One electron in LiHe₂⁶⁺, with neighbouring nuclei 0.8 bohr apart

Nuclei of charges 3, 2 and 2 are fixed with the last two 0.8 bohr from the first, at 120°. In atomic units and in the continuum, an electron has h = −∇²/2 − Σ Zₖ/rₖ. Bound its lowest level E.

Final and intermediate bounds are rounded outwards (lower ones down, upper ones up), with their coefficients and those of P rounded in the safe direction and distances between nuclei down. Gaps come from the printed bounds.

1. The united atom. With kinetic shares 3/7, 2/7, 2/7, h is an average of atoms of charge 7, so E ≥ −7²/2 = −24.5.

2. One function on each nucleus. With K = (κ² − ∇²)/2, each 1/rₖ is K/κ on e^(−κrₖ) and at most K/(2κ) on its K-orthogonal complement (Coulomb Sturmians). In K's inner product their normalized overlap is S = (1 + κd)e^(−κd) at distance d. So h's nth level is at least −κ²/2 if Σ Zₖ + λₙ ≤ 2κ, where λₙ is the nth largest eigenvalue of SₖₗZₗ.
At κ = 5.05, S is at most 0.0887 (d = 0.8) and 0.0074 (d = 0.8√3), and λ₁ is at most the largest row sum with the weights 1, 0.25, 0.25:
nucleus 1: 3 + 0.0887 ≤ 3.089
nuclei 2 and 3: 2 + (3·0.0887 + 0.5·0.0074)/0.25 ≤ 3.080
As 7 + 3.089 ≤ 2·5.05, E ≥ −5.05²/2 ≥ −12.752.

3. Sharing between pairs of nuclei. Take a charge 3/2 from each end of 1–2, 1–3 and a charge 1/2 from each end of 2–3, and share the kinetic energy in proportion to charge. That makes h an average of diatomics h′ with charges 7/2 and 7/2. Rounding a length down only lowers the lowest level of h′ (Lieb and Simon). Let R be a diatomic's length, and r₁ and r₂ the distances to its ends. Put ξ = (r₁ + r₂)/R, η = (r₂ − r₁)/R, x = η² and ψ = (ξ + c)^σ·e^(−pξ)P(x), with σ = 7R/(2p) − 1. Then h′ψ/ψ + 2p²/R² = (GP/P − f)/(2r₁r₂), where y = 1/(ξ + c),
f = σ[2pc + σ + 1 − 2(p(c² − 1) + cσ)y + (σ − 1)(c² − 1)y²] and GP = (1 − x)(p²P − 2P′ − 4xP″) + 4xP′.
By Barta's inequality, P > 0 and GP ≥ P·max f prove that h′ is at least −2p²/R². P comes from the power series, and a polynomial is nonnegative on [0, 1] if its coefficients' running sums are.
R = 0.8, p = 1.93: σ = 5.6/3.86 − 1 ≈ 0.45078, and c = 0.9 gives f ≤ 2.220 − 0.035y + 0.048y² ≤ 2.22 for 0 < y ≤ 1/1.9. P = 1 + 0.752x + 0.159x² has GP − 2.22P = 0.0009 + 0.0107848x + 0.6181543x² − 0.5922591x³, with running sums 0.0009, 0.0116848, 0.6298391, 0.03758. So h′ ≥ −2·1.93²/0.8² ≥ −11.641.
R = 1.38, p = 2.94: σ = 9.66/5.88 − 1 ≈ 0.64286, and c = 0.9 gives f ≤ 4.459 − 0.025y + 0.044y² ≤ 4.459 for 0 < y ≤ 1/1.9. P = 1 + 2.09x + 1.05x² + 0.24x³ has GP − 4.459P = 0.0046 + 0.042214x + 0.128706x² + 2.008524x³ − 2.074464x⁴, with running sums 0.0046, 0.046814, 0.17552, 2.184044, 0.10958. So h′ ≥ −2·2.94²/1.38² ≥ −9.078.
Hence E ≥ −(6/7)·11.641 − (1/7)·9.078 ≥ −11.275.

4. A ball around each nucleus. For any vector field F, −∇² ≥ div F − F². Take F outward, of size Z(1 − x²) with x = r/a, in disjoint balls of radius a, and zero outside. In a ball that leaves the potential −W, with W ≤ Z²(1 − x²)²/2 + 2Zx/a + Σ Zₖ/(dₖ − ax), summed over the other nuclei at distances dₖ. That sum is convex, so it lies below its chord. The resulting quartic is convex for x ≥ 0.6, and below that x² − x⁴/2 ≥ 0.82x². Outside the balls the attraction is harmonic, so it peaks on a surface, where it's below W. Hence E ≥ −max W.
Nucleus 1, a = 0.44: the chord runs from 4/0.8 = 5 to 4/0.36 ≤ 11.12, so
W ≤ 9.5 + 19.76x − 9x² + 9x⁴/2 ≤ max(9.5 + 0.6·19.76 − 0.36·7.38, 24.76) = 24.76.
Nuclei 2 and 3, a = 0.36: the chord runs from 3/0.8 + 2/1.385 ≤ 5.195 to 3/0.44 + 2/1.025 ≤ 8.770, so
W ≤ 7.195 + 14.69x − 4x² + 2x⁴ ≤ max(7.195 + 0.6·14.69 − 0.36·3.28, 19.885) = 19.885.
So E ≥ −24.76.

5. A trial state. Put e^(−s) at nucleus 1, with s = 3.2r. Its kinetic energy is (1/2)·3.2², and its potential is 3.2·v(s), with v = 1/s − (1/s + 1)e^(−2s).
Charge 3 at the centre: v = 1.
Charge 4 at distance 0.8: s = 2.56 and v ≥ 0.38231.
So E ≤ (1/2)·3.2² − 3.2·(3 + 4·0.38231) ≤ −9.373.

Result: −11.275 ≤ E ≤ −9.373. Relative to the trial state's total binding, 9.373, the gaps are 161% (united atom), 36.1% (Sturmians), 20.3% (pairs of nuclei) and 164% (balls). A Gaussian basis gives −9.641 (uncertified), 1.634 above the lower bound and 0.268 below the upper. The nuclei repel by 12/0.8 + 4/(0.8√3) ≥ 17.886, so the total is at least 6.611, above the −9/2 of separated nuclei.

Second case. Nuclei of charges 3, 2 and 2 are fixed with the last two 2 bohr from the first, at 120°.

1. The united atom. As in the last case.

2. A ball around each nucleus.
Nucleus 1, a = 1.1: the chord runs from 4/2 = 2 to 4/0.9 ≤ 4.445, so
W ≤ 6.5 + 7.900x − 9x² + 9x⁴/2 ≤ max(6.5 + 7.900²/(4·7.38), 9.9) = 9.9.
Nuclei 2 and 3, a = 0.9: the chord runs from 3/2 + 2/3.464 ≤ 2.078 to 3/1.1 + 2/2.564 ≤ 3.508, so
W ≤ 4.078 + 5.875x − 4x² + 2x⁴ ≤ max(4.078 + 0.6·5.875 − 0.36·3.28, 7.953) = 7.953.
So E ≥ −9.9.

3. A trial state. Put e^(−s) at nucleus 1, with s = 3r. Its kinetic energy is (1/2)·3², and its potential is 3·v(s), with v = 1/s − (1/s + 1)e^(−2s).
Charge 3 at the centre: v = 1.
Charge 4 at distance 2: s = 6 and v ≥ 0.16665.
So E ≤ (1/2)·3² − 3·(3 + 4·0.16665) ≤ −6.499.

Result: −9.9 ≤ E ≤ −6.499. Relative to the trial state's total binding, 6.499, the gaps are 277% (united atom) and 52.3% (balls). The nuclei repel by 12/2 + 4/(2√3) ≥ 7.154, so the total is at least −2.746, above the −9/2 of separated nuclei.

Third case. Nuclei of charges 3, 2 and 2 are fixed with the last two 3 bohr from the first, at 120°.

1. The united atom. As in the last case.

2. A ball around each nucleus.
Nucleus 1, a = 1.65: the chord runs from 4/3 ≤ 1.334 to 4/1.35 ≤ 2.963, so
W ≤ 5.834 + 5.266x − 9x² + 9x⁴/2 ≤ max(5.834 + 5.266²/(4·7.38), 6.6) ≤ 6.774.
Nuclei 2 and 3, a = 1.35: the chord runs from 3/3 + 2/5.196 ≤ 1.385 to 3/1.65 + 2/3.846 ≤ 2.339, so
W ≤ 3.385 + 3.917x − 4x² + 2x⁴ ≤ max(3.385 + 3.917²/(4·3.28), 5.302) = 5.302.
So E ≥ −6.774.

3. A trial state. Put e^(−s) at nucleus 1, with s = 3r. Its kinetic energy is (1/2)·3², and its potential is 3·v(s), with v = 1/s − (1/s + 1)e^(−2s).
Charge 3 at the centre: v = 1.
Charge 4 at distance 3: s = 9 and v ≥ 0.11111.
So E ≤ (1/2)·3² − 3·(3 + 4·0.11111) ≤ −5.833.

Result: −6.774 ≤ E ≤ −5.833. Relative to the trial state's total binding, 5.833, the gaps are 320% (united atom) and 16.1% (balls). The nuclei repel by 12/3 + 4/(3√3) ≥ 4.769, so the total is at least −2.005, above the −9/2 of separated nuclei.